Delsarte–Yudin bounds for 30 axes on ℝP⁹ with the Yukawa repulsion exp(−1.5r)/r

N = 30 undirected axes in ℝ¹⁰ act as classical particles. Two at an angle θ have the distance r = sin θ. The energy E sums exp(−1.5r)/r over all 435 pairs, and E₀ is its minimum.

Bounds are rounded outwards (lower ones down, upper ones up). Gaps come from the printed bounds.

Write exp(−1.5r)/r as f(t), with t = cos²θ. The zonal polynomials of ℝP⁹ are P₁ = (10t − 1)/9, P₂ = (56t² − 24t + 1)/33, P₃ = (1344t³ − 1120t² + 210t − 5)/429, P₄ = (8448t⁴ − 10752t³ + 4032t² − 448t + 7)/1287, … By the addition theorem, each structure factor S_k = 1 + (1/15) Σ_pairs P_k(t) is a sum of squares. For h = Σ c_k P_k,
E = 450 c₀ − 15 h(1) + Σ_pairs (f − h) + 15 Σ_(k≥1) c_k S_k,
so E₀ ≥ 450 c₀ − 15 h(1) if h ≤ f and c₁, c₂, … ≥ 0.

Where should h touch f? The uniform moments are ⟨t^j⟩ = 1/10, 1/40, … If S₁ to S_m vanished, a particle's 29 partners would have Σ t^j = 30⟨t^j⟩ − 1 = 2, −1/4, … up to j = m. Rule m, the Gauss or Radau quadrature for these sums, puts w partners at each root t of a polynomial. As f's derivatives are nonnegative, its Hermite interpolant there is an h ≤ f. Each has c_k ≥ 0, and proves E₀ ≥ 15 Σ w f. The last column is the rule's own 1 + Σ w P_(m+1)(t), which no real configuration can make negative. All entries are calculated from the unrounded t and w.
m | polynomial | t (w) | f(t) | lower bound | S_(m+1)
1 | 29t − 2 | 2/29 (29) | 0.2437 | 106.0301 | 0.66
At m = 2, the rule has a root outside (0, 1). Rule 1 has S₃ = 1.3, S₄ = 0.82, S₅ = 1.1, S₆ = 0.97, S₇ = 1.0, and nothing negative up to k = 12, so by duality those degrees add nothing.

The tangent at t = 0.07 is, to 6 decimals,
h = 0.244079 + 0.321049(t − 0.07)
= 0.221606 + 0.321049t
= 0.253711 + 0.288944 P₁.
Here f − h = (t − 0.07)² f⁽²⁾(ξ)/2 ≥ 0, h(1) = 0.542655 and E₀ ≥ 106.030.

The best of 1000 numerical descents has, numerically, 13 kinds of site, with t from 0.015 to 0.164. Its verified energy gives 106.0301 ≤ E₀ ≤ 106.1204. Random positions average 113.960, so the correlation energy (the amount that the upper bound saves) is 7.840. Relative to the correlation energy, the gap is 1.2% at degree 1.

Of the remaining gap of 0.0903, Σ (f − h) supplies 92.2% (all shares are uncertified, and from unrounded values). Here the trial's pairs are assigned to the relaxed optimum's nearest shell in t:
r | partners, relaxed | partners, trial | share of gap
0.965 | 29.0 | 29 | 92.2%
The S_k supply 7.8%. Forbidding P_k at degree 1 adds the last column to the relative gap. A 0 means zero within the solvers' tolerance.
k | c_k | relaxed S_k | trial S_k | share of gap | loss
1 | 0.288 | 0 | 0.0016 | 7.8% | 114%

No slack term can exceed the gap, so a ground state has every r ≥ 0.72 (by interval bounds on the last f − h; the trial's least is 0.914) and S₁ ≤ 0.0903/(15c₁) ≤ 0.021.